Ground state of 13 particles with the Riesz repulsion 1/r² on a ring torus

13 identical classical particles lie on the torus (ρ − 2)² + z² = 1 (ρ is the distance from the z axis). Each of the 78 pairs adds v = 1/r², with r the straight-line distance. Enclose the lowest energy E₀ over all configurations.

Bounds are rounded outwards (lower ones down, upper ones up). Gaps come from the printed bounds.

The tangent in r² at r = 4.42 gives v ≥ 0.10237 − 0.0026201r² (rounded outwards). All points lie in a ball of squared radius 9, so Σ_pairs r² ≤ 1521, and E₀ ≥ 3.99. A regular 13-gon at ρ = 3 has the distances 1.436, 2.788, 3.979, 4.938, 5.61, 5.956. Unrounded, they give v = 0.485, 0.129, 0.0632, 0.0410, 0.0318, 0.0282, so E₀ ≤ 10.12.

The best of 600 numerical descents (point group C2), with its particles grouped by place on the meridian, and with distances and energies from the unrounded positions:
particles | ρ | z | azimuths φ (°) | nearest r | Σv within
6 | 2.4 to 2.84 | 0.54 to 0.92 | 0 48 102 159 212 276 | 1.88 to 1.99 | 1.370
1 | 3 | 0 | 325 | 1.958 | 0
6 | 2.4 to 2.84 | −0.92 to −0.54 | 13 77 131 188 242 290 | 1.88 to 1.99 | 1.370
Pairs between rows add 0.604 (1 with 2), 4.077 (1 with 3), 0.604 (2 with 3). The total, verified and rounded up, gives E₀ ≤ 8.025.

Let K(x, x′) = Σ_m K_m(s, s′) cos m(φ − φ′), s being the place on the meridian. If each K_m is a positive semidefinite form in a few functions of s, then Σ_ij K, with i = j included, is a sum of squares. Subtracting it and sharing the one-body terms among the pairs gives E₀ ≥ 78 min [v − 2K(x, x′) + W(x) + W(x′)] with W = −K(x, x)/12. With functions adapted to the trial configuration above, a semidefinite program picks K at sampled positions, and the minimum is then bounded rigorously on small cells that cover all positions. Its dual, the relaxed optimum, is a pair distribution that no configuration need have. The table gives its (uncertified) particle count and mean z in zones cut midway between the rows above, omitting zones with under 0.01 and merging neighbours whose means nearly coincide. Gaps are relative to 13a|v′(a)| = 6.84, with a = 1.95 the median nearest distance.
functions for m = 0, 1, … | relaxed optimum | lower bound | gap | seconds
4 1 1 | 0.13 at 0.51, 12.78 at −0.01, 0.09 at −0.59 | 5.52 | 37% | 5.6
4 3 2 1 | 0.08 at 0.55, 12.83 at ≈0, 0.09 at −0.52 | 6.76 | 18% | 5.5
6 5 3 3 2 1 | 6.43 at 0.73, 0.09 at 0.04, 6.48 at −0.73 | 7.866 | 2.3% | 7.7
8 7 5 5 4 3 2 2 1 | 6.49 at 0.78, 0.01 at 0.02, 6.5 at −0.78 | 7.970 | 0.80% | 7.3
10 9 9 7 7 5 5 4 3 3 2 1 1 | 6.5 at 0.78, 6.5 at −0.78 | 7.973 | 0.76% | 12

Of the best kernel's gap of 0.052 (with shares from unrounded values), 22% is the trial's Σ_ij K, led by m = 2 (10%) and m = 5 (4%). Passing from sampled positions to whole cells loses 5%, and the rest is pairs above the minimum.

In all, 7.973 ≤ E₀ ≤ 8.025, a gap of 0.76% against the tangent's 59%.